A wire network of nine cells at flux 2/5 per square

· · 1 2 ·
3 4 5 6 ·
3 7 8 8 ·
9 7 8 8 8

Equal digits mark the unit squares of one cell, and thin wires follow the cells' outlines. With f = 2/5 flux quanta per square, bound the lowest eigenvalue λ of (−i d/ds − a)², where a is the vector potential along a wire and junctions are Kirchhoff. In a superconductor, λ sets the Little–Parks shift of Tc.

Bounds are rounded outwards (lower ones down, upper ones up). Percentages come from the printed bounds.

From the picture's lower left corner, the junctions are at A(3, 4), B(1, 3), C(2, 3), D(3, 3), E(4, 3), F(1, 2), G(2, 2), H(3, 2), I(4, 2), J(0, 1), K(1, 1), L(1, 0), M(2, 0). A ring of length P whose flux is δ from an integer costs at least (2πδ/P)². Share out each wire's kinetic energy among rings:

cells enclosed | wires | P | flux | level | share | share×level ≥
2 | AD AE DE | 4 | 2/5 | π²/25 | 1/4 | 0.0986
3 | BF BJ FK JK | 6 | 4/5 | π²/225 | 1/4 | 0.0109
9 | JK JL KL | 4 | 2/5 | π²/25 | 1/4 | 0.0986
3, 7 | BF BJ FG GM JK KL LM | 10 | 8/5 | 4π²/625 | 1/4 | 0.0157
5, 8 | CD CG DH GM HI IM | 12 | 12/5 | π²/225 | 1/4 | 0.0109
6, 8 | DE DH EI GH GM IM | 12 | 12/5 | π²/225 | 1/4 | 0.0109
3, 4, 5 | BC BJ CD DH FG FK GH JK | 10 | 8/5 | 4π²/625 | 1/4 | 0.0157
1, 2, 5, 6 | AC AE CG EI GH HI | 8 | 8/5 | π²/100 | 1/4 | 0.0246
1, 4, 5, 6 | AC AD BC BF DE EI FG GH HI | 10 | 8/5 | 4π²/625 | 1/4 | 0.0157
3, 4, 7, 9 | BC BJ CG GM JL LM | 10 | 12/5 | 4π²/625 | 1/4 | 0.0157
4, 5, 7, 8 | BC BF CD DH FK HI IM KL LM | 14 | 18/5 | 4π²/1225 | 1/4 | 0.0080
5, 6, 7, 8 | CD CG DE EI FG FK IM KL LM | 14 | 18/5 | 4π²/1225 | 1/4 | 0.0080

No wire's shares may exceed 1 in all, and each wire collects share×level from every ring through it. The phase θ is for later.

wire | cells beside it | ℓ | θ = 2πf∫x dy | share used | cost per probability
AC | 1 | 2 | −8π/5 | 1/2 | 0.0246 + 0.0157 = 0.0403
AD | 1, 2 | 1 | −12π/5 | 1/2 | 0.0986 + 0.0157 = 0.1143
AE | 2 | 2 | −16π/5 | 1/2 | 0.0986 + 0.0246 = 0.1232
BC | 4 | 1 | 0 | 1 | 0.0157 + 0.0157 + 0.0157 + 0.0080 = 0.0551
BF | 3, 4 | 1 | −4π/5 | 1 | 0.0109 + 0.0157 + 0.0157 + 0.0080 = 0.0503
BJ | 3 | 3 | 0 | 1 | 0.0109 + 0.0157 + 0.0157 + 0.0157 = 0.0580
CD | 1, 5 | 1 | 0 | 1 | 0.0109 + 0.0157 + 0.0080 + 0.0080 = 0.0426
CG | 4, 5 | 1 | −8π/5 | 1 | 0.0109 + 0.0246 + 0.0157 + 0.0080 = 0.0592
DE | 2, 6 | 1 | 0 | 1 | 0.0986 + 0.0109 + 0.0157 + 0.0080 = 0.1332
DH | 5, 6 | 1 | −12π/5 | 1 | 0.0109 + 0.0109 + 0.0157 + 0.0080 = 0.0455
EI | 6 | 1 | −16π/5 | 1 | 0.0109 + 0.0246 + 0.0157 + 0.0080 = 0.0592
FG | 4, 7 | 1 | 0 | 1 | 0.0157 + 0.0157 + 0.0157 + 0.0080 = 0.0551
FK | 3, 7 | 1 | −4π/5 | 1 | 0.0109 + 0.0157 + 0.0080 + 0.0080 = 0.0426
GH | 5, 8 | 1 | 0 | 1 | 0.0109 + 0.0157 + 0.0246 + 0.0157 = 0.0669
GM | 7, 8 | 2 | −16π/5 | 1 | 0.0157 + 0.0109 + 0.0109 + 0.0157 = 0.0532
HI | 6, 8 | 1 | 0 | 1 | 0.0109 + 0.0246 + 0.0157 + 0.0080 = 0.0592
IM | 8 | 6 | −36π/5 | 1 | 0.0109 + 0.0109 + 0.0080 + 0.0080 = 0.0378
JK | 3, 9 | 1 | 0 | 1 | 0.0109 + 0.0986 + 0.0157 + 0.0157 = 0.1409
JL | 9 | 2 | 0 | 1/2 | 0.0986 + 0.0157 = 0.1143
KL | 7, 9 | 1 | −4π/5 | 1 | 0.0986 + 0.0157 + 0.0080 + 0.0080 = 0.1303
LM | 7 | 1 | 0 | 1 | 0.0157 + 0.0157 + 0.0080 + 0.0080 = 0.0474

The cheapest wire bounds the whole, so λ ≥ 0.0378, set by IM. From above, London's trial state has constant modulus. If its phase winds (0, 1, 1, 0, 1, 0, 1, 2, 0) times around the cells, its loop currents 2πj obey Kirchhoff's equations, with lengths as resistances and winding − flux as the source:

4j₁ − j₂ − j₅ = −2/5
−j₁ + 4j₂ − j₆ = 1 − 2/5
6j₃ − j₄ − j₇ − j₉ = 1 − 4/5
−j₃ + 4j₄ − j₅ − j₇ = −2/5
−j₁ − j₄ + 4j₅ − j₆ − j₈ = 1 − 2/5
−j₂ − j₅ + 4j₆ − j₈ = −2/5
−j₃ − j₄ + 6j₇ − 2j₈ − j₉ = 1 − 4/5
−j₅ − j₆ − 2j₇ + 10j₈ = 2 − 2
−j₃ − j₇ + 4j₉ = −2/5

Thus j ≈ (−0.0375, 0.1319, 0.0085, −0.0654, 0.1183, −0.0348, 0.0116, 0.0107, −0.0950), and Σj×(right side) ≈ 0.2472. Times 4π², over the total length 32, this gives λ ≤ 0.3050. The windings (0, 0, 1, 0, 1, 0, 1, 2, 0) give the next-lowest value, 0.3427.

Solving on each wire gives an exact count. The levels below k² number Σ⌊kℓ/π⌋ plus the negative pivots of the Hermitian matrix with diagonal Σ cot kℓ and off-diagonals −Σexp(iθ)/sin kℓ.

Here every kℓ is below π, so only the pivots count.

k | pivots, A to M | count
0.3548 | 5.03, 5.95, 7.40, 8.48, 5.49, 6.42, 7.12, 6.06, 2.20, 4.08, 4.36, 4.91, 0.00017 | 0
0.3549 | 5.03, 5.95, 7.40, 8.48, 5.49, 6.42, 7.12, 6.06, 2.20, 4.08, 4.36, 4.91, −0.0033 | 1

The count gives 0.125883 ≤ λ ≤ 0.125955. The rings reach 30% of that upper bound, and London's exceeds it by 142%.

The three methods at this and other fields:

flux f | rings' bound, best shares | λ | London's bound | windings
1/12 | 0.0388 | 0.0701 to 0.0702 | 0.0747 | (0, 0, 0, 0, 0, 0, 0, 1, 0)
1/6 | 0.0503 | 0.108 to 0.109 | 0.191 | (0, 0, 1, 0, 0, 0, 0, 1, 0)
1/4 | 0.0649 | 0.132 to 0.133 | 0.310 | (0, 0, 1, 0, 0, 0, 1, 1, 0)
1/3 | 0.0392 | 0.136 to 0.137 | 0.327 | (0, 0, 1, 0, 1, 0, 1, 2, 0)
2/5 | 0.0390 | 0.125883 to 0.125955 | 0.305 | (0, 1, 1, 0, 1, 0, 1, 2, 0)
5/12 | 0.0455 | 0.126 to 0.127 | 0.305 | (0, 1, 1, 0, 1, 0, 1, 2, 0)
1/2 | 0.0829 | 0.146 to 0.147 | 0.373 | (0, 1, 1, 0, 1, 0, 1, 3, 1)